Weighted clusters for the spin-1/2 ring-exchange model on the bilayer square lattice, J = (1, 1), K = 1

Spins 1/2 sit on the infinite bilayer square lattice. Its 2D cell has two sites (A1, A2), and A1(1,0) is A1 shifted by (1,0) cells. Each cell's five bonds form two symmetry classes:
class 1, J₁ = 1: A1–A1(1,0), A1–A1(0,1), A2–A2(1,0), A2–A2(0,1) (in a layer, making separate nets)
class 2, J₂ = 1: A1–A2 (rungs, making dimers)
H = Σ J Sᵢ·Sⱼ + K Σ R counts each bond once, with K = 1 and ħ = 1. Each cell has a term R on the rings A1–A1(0,1)–A1(1,1)–A1(1,0) and A2–A2(0,1)–A2(1,1)–A2(1,0). It is the cyclic permutation of the four spins plus its inverse. Bound the ground-state energy per site, e.

Bounds are rounded outwards (lower ones down, upper ones up). Unless stated otherwise, gaps and percentages come from the printed numbers.

Let c₁, c₂ be the means of ⟨S·S⟩ over each class and r that of ⟨R⟩ over the rings. Then e = 2c₁ + 0.5 c₂ + r. One bond has S·S = −3/4, 1/4 at total spin 0, 1, with levels −0.75, 0.25. R lies between −2 and 2. Term by term, e ≥ −(5/2) × 0.75 − 2 = −3.8750.

Any state bounds e from above. These repeat a unit along the given cell vectors, perhaps with commuting or disjoint gates on top, so that interval arithmetic can evaluate them on the infinite lattice.
optimized unit | repeated by | e ≤
four unentangled spins | (1,1) (1,−1) | −0.625 + 10⁻⁶
two 12-site clusters | (4,0) (1,3) | −1.0624
two 12-site clusters joined by six 4-site gates | (4,0) (1,3) | −1.1244

For Anderson's cluster bound, spread one cell's total couplings, 4 for c₁, 1 for c₂ and 2 for r, over the matching terms in a cluster, to make an operator W. Averaged over its symmetry copies, ⟨W⟩ = 2e in the ground state, so e ≥ λ/2 for its lowest eigenvalue λ. The weights can be tuned, and other terms added with weights that cancel over equivalent places, since neither changes that average. These are six of 40 clusters tried with tuned weights, each the best trade-off of bound and simplicity in its size range, except II, picked as a weaker contrast:
I, a class-1 bond with five of its eight neighbours: A1, A1(1,0), A1(0,1), A1(0,−1), A1(1,1), A1(1,−1), A2
II, a class-1 square with four of its twelve neighbours: A1, A1(1,0), A1(1,1), A1(0,1), A2, A2(1,0), A2(0,1), A2(1,1)
III, A1 with its five neighbours and three further sites: A1, A1(−1,0), A1(1,0), A1(0,1), A1(0,−1), A2, A2(−1,0), A1(−1,1), A1(−1,−1)
IV, A1 with its five neighbours and five further sites: A1, A1(−1,0), A1(1,0), A1(0,1), A1(0,−1), A2, A2(−1,0), A1(−1,1), A1(−1,−1), A1(1,1), A1(1,−1)
V, A1 with its five neighbours and six further sites: A1, A1(−1,0), A1(1,0), A1(0,1), A1(0,−1), A2, A1(−1,1), A1(−1,−1), A1(1,1), A1(1,−1), A2(0,1), A2(0,−1)
VI, a class-1 square with its twelve neighbours: A1, A1(1,0), A1(1,1), A1(0,1), A2, A2(1,0), A2(0,1), A2(1,1), A1(−1,0), A1(0,−1), A1(2,0), A1(1,−1), A1(−1,1), A1(0,2), A1(2,1), A1(1,2)

The table has certified lower bounds on e, with the number of free weights in brackets. The gap is from a row's best bound to the best trial state's energy, relative to 1.3744, that state's depth below the infinite-temperature energy 0.25.
cluster | sites | bonds by class | equal weights | tuned weights | added pair terms | added four-site terms | gap | seconds
I | 7 | 7+1 | −2.3346 | −2.3244 (3) | −2.3187 (6) | −2.3111 (20) | 86% | 0.1
II | 8 | 8+4 | −2.5733 | none free | none free | none free | 105% | 0.1
III | 9 | 9+2 | −2.4201 | −2.2705 (6) | −2.1208 (16) | −1.8678 (109) | 54% | 1
IV | 11 | 13+2 | −1.8950 | −1.7645 (9) | −1.7320 (25) | not run | 44% | 0.4
V | 12 | 14+3 | −1.8981 | −1.7599 (5) | −1.7301 (15) | −1.6671 (162) | 39% | 15
VI | 16 | 20+4 | −1.9435 | −1.6707 (5) | −1.6415 (11) | not run | 38% | 22
On VI, tuned weights close 33% of the gap from −1.9435 and added pair terms 3.6%. The 7 sites of I beat the 8 of II by 0.2622.

Number the sites of VI from 1 to 16. Each row's terms share its weight evenly.
for | terms | equal weight | mean in a ground state of that W | tuned weight
c₁ | 1–2, 1–4, 2–3, 3–4 | 0.8 | −0.129 | 2.314
c₁ | 1–9, 1–10, 2–11, 2–12, 3–15, 3–16, 4–13, 4–14 | 1.6 | −0.116 | 2.001
c₁ | 5–6, 5–7, 6–8, 7–8 | 0.8 | −0.248 | 0.127
c₁ | 9–13, 10–12, 11–15, 14–16 | 0.8 | −0.500 | −0.442
c₂ | 1–5, 2–6, 3–8, 4–7 | 1 | −0.046 | 1
r | 1–4–3–2 | 1/3 | −1.559 | 0.367
r | 2–3–15–11, 4–14–16–3, 9–13–4–1, 10–1–2–12 | 4/3 | −1.332 | 1.626
r | 5–7–8–6 | 1/3 | −1.976 | 0.007
Equal weights let c₁ be −0.500 on 9–13 but −0.116 on the equivalent 1–9. Tuning gives these two terms the weights −0.11 and 0.25, and both means become −0.175 in a mixture of the tuned W's lowest states. For total Sᶻ = 2, 3, 4, 5, 6, W's lowest levels are −3.3415, −3.3415, −3.3415, −3.2701, −2.0386, and no other sector goes below the least of them. With these rounded weights, interval Cholesky factorization proves W ≥ −3.3415, so e ≥ −1.6708. The table's −1.6707 comes from a separate certificate, with the weights tuned to seven decimals.

That optimum still tells apart operators that the lattice makes equivalent. Added terms equalize the sets (a), (b) and (c) in turn, each the best of up to four tried, using five of the six further free weights.
set | added terms | mean just before its turn | weight
(a) | S·S on 1–3, 2–4 | −0.027 | −0.433
(a) | S·S on 1–12, 1–13, 2–10, 2–15, 3–11, 3–14, 4–9, 4–16 | 0.052 | 0.529
(a) | S·S on 5–8, 6–7 | −0.019 | 0
(a) | S·S on 9–10, 11–12, 13–14, 15–16 | −0.048 | −0.096
(b) | S·S on 1–8, 2–7, 3–5, 4–6 | 0.018 | 0.164
(b) | S·S on 5–12, 5–13, 6–10, 6–15, 7–9, 7–16, 8–11, 8–14 | −0.102 | −0.164
(c) | S·S on 1–15, 1–16, 2–13, 2–14, 3–9, 3–10, 4–11, 4–12 | −0.055 | −0.24
(c) | S·S on 9–12, 9–14, 10–11, 10–13, 11–16, 12–15, 13–16, 14–15 | 0.085 | 0.24
The eight earlier weights are now 1.547, 2.481, 0.053, −0.081, 1, 0.372, 1.626, 0.002. With this rounding, W ≥ −3.2832, so e ≥ −1.6416, a gain of 0.0292. With unrounded weights, the three steps bring 55.6%, 15.7% and 28.7% of the gain. The table's −1.6415 comes from a separate certificate, with all eleven free weights tuned to seven decimals.

The best lower bound is the table's entry for VI with added pair terms, whose certificate isn't printed. So −1.6415 ≤ e ≤ −1.1244, which is 0.4994 to 1.0165 below the unentangled state's −0.625. Diagonalizing 20 sites with periods (3,−1) (1,3) gives an uncertified −1.6002.
uncertified mean | optimum of cluster VI | best trial state | difference × coefficient in e
c₁ | −0.1603 | −0.1658 | −0.0110
c₂ | −0.1359 | −0.0071 | 0.0644
r | −1.2528 | −0.7894 | 0.4634
The last column adds up to 0.5168, which differs from cluster VI's gap of 0.5171 owing to rounding.

Retuning cluster V, without added terms, at other values of K gives these bounds, beside its uncertified means:
K | e ≥ | c₁ | c₂ | r
0.25 | −0.8940 | −0.29 | −0.39 | −0.48
0.5 | −1.0952 | −0.20 | −0.25 | −1.13
0.75 | −1.4118 | −0.16 | −0.15 | −1.36
1.25 | −2.1136 | −0.15 | −0.08 | −1.42
1.5 | −2.4692 | −0.15 | −0.07 | −1.43
2 | −3.1832 | −0.15 | −0.05 | −1.43
Used as a trial state at another K, the original ground state has energy e + (r)(K − 1), which can't be below that row's bound. Since e ≤ −1.1244, K = 0.25 gives r ≤ (−0.8940 + 1.1244)/(−0.75) ≤ −0.307.